Finite-size gap criteria for a 6-state chain with a matrix-product ground state

On an infinite chain with the states |0⟩, |1⟩, |2⟩, |3⟩, |4⟩, |5⟩, Ω has amplitudes ⋯A(s₁)A(s₂)⋯, where
A(0) = [[0,0,1], [0,0,0], [0,0,0]]
A(1) = [[0,1,0], [0,0,0], [0,0,0]]
A(2) = [[0,0,0], [0,0,0], [1,0,0]]
A(3) = [[0,0,0], [0,1,0], [0,0,0]]
A(4) = [[1,0,0], [0,−1,0], [0,0,−1]]
A(5) = [[0,0,0], [1,0,0], [0,1,0]]
In H = Σhᵢ, each h projects 2 adjacent sites on the kernel of their density matrix in Ω. Bound the bulk gap Δ.

All bounds are rounded outwards (lower ones down, upper ones up). The percentage width comes from the printed bounds.

The entries of A(s₁)A(s₂) give the 2-site states that occur in Ω:
(1,1): |02⟩ + |15⟩ + |44⟩
(1,2): |05⟩ + |13⟩ − |14⟩ + |41⟩
(1,3): −|04⟩ + |40⟩
(2,1): |35⟩ − |45⟩ + |54⟩
(2,2): |33⟩ − |34⟩ − |43⟩ + |44⟩ + |51⟩
(2,3): |50⟩
(3,1): |24⟩ − |42⟩ + |55⟩
(3,2): |21⟩ − |45⟩ + |53⟩ − |54⟩
(3,3): |20⟩ + |44⟩
They span 9 of 36 dimensions. Products of length 2 span all 3×3 matrices and 3 sites have exactly 9 zero-energy states. So on any longer stretch those differ only by their end indices, and Ω is the infinite chain's only one. The range of h is the orthogonal complement, spanned by these orthogonal vectors (squared norms in brackets):
φ₁ = |00⟩ (1); φ₂ = |01⟩ (1); φ₃ = |03⟩ (1); φ₄ = |10⟩ (1); φ₅ = |11⟩ (1); φ₆ = |12⟩ (1); φ₇ = |22⟩ (1); φ₈ = |23⟩ (1); φ₉ = |25⟩ (1); φ₁₀ = |30⟩ (1); φ₁₁ = |31⟩ (1); φ₁₂ = |32⟩ (1); φ₁₃ = |52⟩ (1)
φ₁₄ = |02⟩ − |15⟩ (2); φ₁₅ = |33⟩ + |34⟩ (2); φ₁₆ = |43⟩ + |51⟩ (2); φ₁₇ = |33⟩ − |34⟩ + |43⟩ − |51⟩ (4); φ₁₈ = 2|02⟩ + 2|15⟩ + 4|20⟩ + |33⟩ − |34⟩ − |43⟩ − 4|44⟩ + |51⟩ (44)
φ₁₉ = |04⟩ + |40⟩ (2)
φ₂₀ = |05⟩ − |13⟩ (2); φ₂₁ = |14⟩ + |41⟩ (2); φ₂₂ = |05⟩ + |13⟩ + |14⟩ − |41⟩ (4)
φ₂₃ = |21⟩ − |53⟩ (2); φ₂₄ = |21⟩ + |45⟩ + |53⟩ + |54⟩ (4); φ₂₅ = 2|35⟩ + |45⟩ − |54⟩ (6)
φ₂₆ = |24⟩ + |42⟩ (2); φ₂₇ = |24⟩ − |42⟩ − 2|55⟩ (6)

H² is H plus anticommutators, and only those of overlapping terms can be negative. Projectors obey {h₁,h₂} ≥ −c(h₁ + h₂), where c² is the largest eigenvalue x < 1 of h₁h₂. Its distinct blocks with such an x above 0, with the inner products of the unnormalized vectors:
On the 24 states connected to |002⟩ h₁ and h₂ have ranks 18 and 17; (x − 1)¹²(123904x⁵ − 111808x⁴ + 33264x³ − 4196x² + 225x − 4) = 0; x = 0.463
φ₁|4⟩, φ₁₉|0⟩ against |4⟩φ₁, |0⟩φ₁₉: [[0,1], [1,1]]; (4x − 1)(x − 1) = 0; x = 1/4
φ₁|5⟩, φ₂|3⟩, φ₂|4⟩, φ₁₉|1⟩ against |4⟩φ₂, |0⟩φ₂₀, |0⟩φ₂₁, |0⟩φ₂₂: [[0,1,0,1], [0,−1,0,1], [0,0,1,1], [1,0,1,−1]]; (8x − 1)(x − 1)³ = 0; x = 1/8
On the 25 states connected to |021⟩ h₁ and h₂ have ranks 19 and 18; (x − 1)¹³(2973696x⁵ − 1932288x⁴ + 362368x³ − 25544x² + 642x − 3) = 0; x = 0.390
On the 25 states connected to |022⟩ h₁ and h₂ have ranks 18 and 18; (x − 1)¹²(5645376x⁶ − 6904764x⁵ + 2697516x⁴ − 419265x³ + 25857x² − 550x + 1) = 0; x = 0.643
On the 35 states connected to |023⟩ h₁ and h₂ have ranks 23 and 23; x = 0.386
On the 29 states connected to |025⟩ h₁ and h₂ have ranks 19 and 20; x = 0.635
φ₄|4⟩, φ₂₀|0⟩, φ₂₁|0⟩, φ₂₂|0⟩ against |4⟩φ₄, |1⟩φ₁₀, |1⟩φ₁₉: [[0,0,1], [0,−1,0], [1,0,1], [−1,1,1]]; (8x − 3)(x − 1)² = 0; x = 3/8
φ₂₃|0⟩, φ₂₄|0⟩, φ₂₅|0⟩ against |2⟩φ₄, |5⟩φ₁₀, |5⟩φ₁₉: [[1,−1,0], [1,1,1], [0,0,−1]]; (x − 1)(24x² − 17x + 1) = 0; x = (17 + √193)/48
On the 13 states connected to |212⟩ h₁ and h₂ have ranks 10 and 10; (x − 1)⁷(1296x² − 648x + 49) = 0; x = (9 + 4√2)/36
φ₇|4⟩, φ₉|5⟩, φ₂₆|2⟩, φ₂₇|2⟩ against |4⟩φ₇, |5⟩φ₁₃, |2⟩φ₂₆, |2⟩φ₂₇: [[0,0,1,1], [0,0,0,−2], [1,0,1,−1], [−1,−2,1,−1]]; (9x − 1)(x − 1)³ = 0; x = 1/9
So c ≤ 0.803: H² ≥ (1 − 2c)H has coefficient −0.606 and fails.

Finite-size criteria. Let εₘ be the least nonzero level of m consecutive terms. Here ε₃ ≥ 0.2123, so for weights wⱼ the translates of (Σwⱼhⱼ)² sum to at least ε₃(Σwⱼ)²H/3, by Cauchy–Schwarz. That sum counts the products of terms n apart with weight qₙ = Σwⱼwⱼ₊ₙ. Compared with q₁H², it lacks only products of commuting terms, which are ≥ 0, and h² = h bounds its excess.
Knabe's flat weights: w = (1, 1, 1), q = (3, 2, 1), so 2H² + H ≥ (3²/3)·0.2123H, which is empty unless ε₃ > 1/3.
Gosset and Mozgunov's j(m + 1 − j): w = (3, 4, 3), q = (34, 24, 9), so 24H² + 10H ≥ (10²/3)·0.2123H, which is empty unless ε₃ > 3/10.

The transfer map E(X) = ΣA(s)XA(s)ᵀ is [[1,1,1], [1,2,0], [1,1,1]] on X₁₁,X₂₂,X₃₃, [[−1,0], [1,1]] on X₁₂,X₂₃ (likewise transposed) and −1 on X₁₃ (likewise transposed). From (x + 1)⁴x(x − 1)³(x − 3) = 0 its top eigenvalue is λ = 3, with left eigenvector L = diag(2, 3, 1) and right R = diag(1, 1, 1). The next in modulus is 1, so the correlation length is 0.910.

Upper bound. Superpose, with phases zˣ = e^(ikx), the states in which site x has B in place of A, where B(0) = 0, B(1) = 0, B(2) = 3e₃₂, B(3) = −e₂₃, B(4) = 4e₁₂, B(5) = 4e₂₂ − e₃₃ in matrix units eᵢⱼ. A term of H feels only the copies with B under it, and each φ with N ≠ 0 contributes:
φ | N = ⟨φ|BA + zAB⟩ | tr(N†LNR)/‖φ‖²
φ₈ | 3e₃₂ | 9
φ₉ | 3e₃₁ | 9
φ₁₂ | −e₂₁ | 3
φ₁₃ | −e₃₁ | 1
φ₁₄ | −ze₁₂ | 1
φ₁₅ | (1−z)e₂₃ | 3 − 3 cos k
φ₁₆ | 4e₁₂ + ze₂₃ | 35/2
φ₁₇ | 4e₁₂ − e₂₃ | 35/4
φ₁₈ | (12−2z)e₁₂ + (−1−2z)e₂₃ | 311/44 − (21/11) cos k
φ₂₂ | −2ze₁₃ | 2
φ₂₃ | −4e₂₂ + ze₃₃ | 49/2
φ₂₄ | 4e₁₁ + e₃₃ | 33/4
φ₂₅ | 4e₁₁ + 2e₂₂ + (−1+z)e₃₃ | 23/3 − (1/3) cos k
φ₂₆ | (−3+z)e₃₂ | 5 − 3 cos k
φ₂₇ | −8e₂₁ + (−1−z)e₃₂ | 97/3 + (1/3) cos k
The sum 6119/44 − (87/11) cos k, over λ²tr(LR) = 54, is the energy per site: 6467/2376 at k = π. Copies 0,1,2,3 sites apart overlap by 31/6, −2, 46/81, −2/9, and the Fourier sum of all overlaps is the squared norm per site, 197/18. So Δ ≤ 0.249. The single mode Σₓe^(ikx)(Oₓ − ⟨O⟩)Ω with O = |4⟩⟨1| and k = π gives 95/176. Optimizing B on 1, 2 sites (45, 270 parameters, 0.2 s) gives Δ ≤ 0.239, 0.213 at k = π.

The lower bounds from each length follow, but no length makes a finite-size criterion positive. A semidefinite program also finds a γ for which H² − γH splits into positive m-term pieces and positive distant products, so Δ ≥ γ.
m | largest matrix | εₘ ≥ | unknowns in the program | γ | seconds
2 | 35 | 0.1977 | 44 | fails (≈ −0.22) | 0.1
3 | 184 | 0.2123 | 1980 | 0.183 | 7

So 0.183 ≤ Δ ≤ 0.213, a width of 14% of the upper bound.